Weighted Anderson clusters for the spin-(½, ½, 1, ½, ½, ½) Heisenberg meta-phenylene chain

Each cell n ∈ ℤ has spins aₙ, bₙ, cₙ, dₙ, fₙ and gₙ of lengths ½, ½, 1, ½, ½ and ½ (ħ = 1), and

H = Σₙ [aₙ·bₙ + bₙ·cₙ + cₙ·fₙ + fₙ·gₙ + aₙ·dₙ + dₙ·gₙ + 2 gₙ·aₙ₊₁].

Bound the ground-state energy per cell, e, by sharing each coupling among its copies in a finite cluster, equally and then optimally.

Gaps and percentage ranges come from the printed, rounded bounds, and the ranges are rounded outwards (lower ends down, upper ends up).

If the translates of K add up to H, then e is at least K's lowest level. All bounds are verified and rounded outwards. On the consecutive sites a₁, b₁, c₁, d₁, f₁, g₁, a₂ (written a₁…a₂), equal shares give

K = a₁·b₁ + b₁·c₁ + c₁·f₁ + f₁·g₁ + a₁·d₁ + d₁·g₁ + 2 g₁·a₂.

The sectors of K begin at −4.516 for total spin 0 (9 multiplets), −3.858 for 1 (19), −2.628 for 2 (15), −0.407 for 3 (6) and 2.5 for 4 (1). So e ≥ −4.516.

On d₁…g₂, equal shares give

K = a₂·b₂ + b₂·c₂ + c₂·f₂ + (1/2) (f₁·g₁ + f₂·g₂ + d₁·g₁ + d₂·g₂) + a₂·d₂ + 2 g₁·a₂.

The lowest sectors of K begin at −4.078 for total spin 0 (28 multiplets), −4.190 for 1 (62), −3.619 for 2 (55) and −2.532 for 3 (28). So e ≥ −4.190.

The lowest multiplet has ⟨f₁·g₁⟩ = −0.224 and ⟨f₂·g₂⟩ = −0.184; ⟨d₁·g₁⟩ = −0.22 and ⟨d₂·g₂⟩ = −0.60. To first order, moving part of a positive coupling to a copy with a higher mean raises the level. Optimizing and rounding gives

K = a₂·b₂ + b₂·c₂ + c₂·f₂ + 0.5 f₁·g₁ + 0.5 f₂·g₂ + a₂·d₂ + 0.75 d₁·g₁ + 0.25 d₂·g₂ + 2 g₁·a₂.

The lowest sectors of K begin at −4.019 for total spin 0, −4.1363 for 1, −3.684 for 2 and −2.584 for 3. So e ≥ −4.137. This cluster's −4.136 in the table below uses the shares before rounding.

Matrix-product states of bond dimension χ give e ≤ −3.745 (χ = 2), −3.995 (χ = 4), −4.023 (χ = 8), −4.028 (χ = 16), −4.029 (χ = 32) and −4.030 (χ = 48). For 12 of the 29 clusters tried, picked by their results, the table has the lower bound with equal shares, that level's total spin, and the bound with optimized shares. A gap is the distance to −4.030 as a fraction of |e| ≈ 4.030.

cluster | spins | states | equal shares | total spin | gap | optimized | gap | time
a₁…a₂ | 7 | 192 | −4.516 | 0 | 12% | −4.516 | 12% | 0.01 s
g₁…a₃ | 8 | 384 | −4.146 | ½ | 2.9% | −4.146 | 2.9% | 0.01 s
d₁…g₂ | 9 | 768 | −4.190 | 1 | 4.0% | −4.136 | 2.6% | 0.04 s
f₁…a₃ | 9 | 768 | −4.314 | 0 | 7.0% | −4.146 | 2.9% | 0.03 s
g₁…b₃ | 9 | 768 | −4.314 | 0 | 7.0% | −4.146 | 2.9% | 0.03 s
a₁…c₂ | 9 | 1152 | −4.461 | ½ | 11% | −4.455 | 11% | 0.05 s
b₁…d₂ | 9 | 1152 | −4.192 | ½ | 4.0% | −4.172 | 3.5% | 0.03 s
c₁…f₂ | 9 | 1152 | −4.192 | ½ | 4.0% | −4.172 | 3.5% | 0.03 s
d₁…a₃ | 10 | 1536 | −4.306 | ½ | 6.8% | −4.126 | 2.4% | 0.07 s
a₁…f₂ | 11 | 4608 | −4.211 | ½ | 4.5% | −4.106 | 1.9% | 0.1 s
a₁…g₂ | 12 | 9216 | −4.450 | 0 | 10% | −4.104 | 1.8% | 0.4 s
a₁…a₃ | 13 | 18432 | −4.222 | ½ | 4.8% | −4.083 | 1.3% | 1 s

So −4.083 ≤ e ≤ −4.030. The lower bound comes from the row a₁…a₃, whose shares are listed below. The cluster a₁…c₂, which cuts g₀·a₁ on the left and c₂·f₂, a₂·d₂ on the right, leaves an optimized gap of 0.425, which is 4.0 times the 0.106 of d₁…g₂, which cuts c₁·f₁, a₁·d₁ on the left and g₂·a₃ on the right. On d₁…a₃ optimizing gains 0.180. With the rest kept equal, reweighting fₙ·gₙ and dₙ·gₙ alone recovers 90% of the unrounded gain; gₙ·aₙ₊₁ alone, 93% (separate gains need not add up).

On a₁…a₃, the rounded shares below, listed from left to right, prove e ≥ −4.083. At the optimum, some state of the lowest level gives all copies of a term one mean. The means are uncertified.

term | copies' means at equal shares | new shares | common mean at the optimum | trial state
aₙ·bₙ | −0.28, −0.17 | 0.06, 0.94 | −0.193 | −0.190
bₙ·cₙ | −0.90, −0.95 | 0.18, 0.82 | −0.947 | −0.947
cₙ·fₙ | −0.94, −0.96 | 0.7, 0.3 | −0.948 | −0.947
fₙ·gₙ | −0.21, −0.16 | 0.82, 0.18 | −0.190 | −0.190
aₙ·dₙ | −0.60, −0.33 | 0.13, 0.87 | −0.372 | −0.347
dₙ·gₙ | −0.26, −0.22 | 0.71, 0.29 | −0.366 | −0.347
gₙ·aₙ₊₁ | −0.55, −0.67 | 1.82, 0.18 | −0.533 | −0.531

The classical energy is −2.5, so fluctuations deepen it by 61.2 to 63.4%. Linear spin-wave theory gives −3.8198, above [−4.083, −4.030].

With coupling J on gₙ·aₙ₊₁, the cluster d₁…g₂ has these rounded best shares. The upper bounds use χ ≤ 16.

J | equal-share bound | shares of fₙ·gₙ | dₙ·gₙ | e ≥ | e ≤
0.5 | −3.546 | 0.25, 0.75 | 0.25, 0.75 | −3.490 | −3.433
1 | −3.685 | 0.3, 0.7 | 0.5, 0.5 | −3.666 | −3.579
3 | −4.842 | 0.6, 0.4 | 0.9, 0.1 | −4.713 | −4.614
4 | −5.544 | 0.75, 0.25 | 1, 0 | −5.363 | −5.271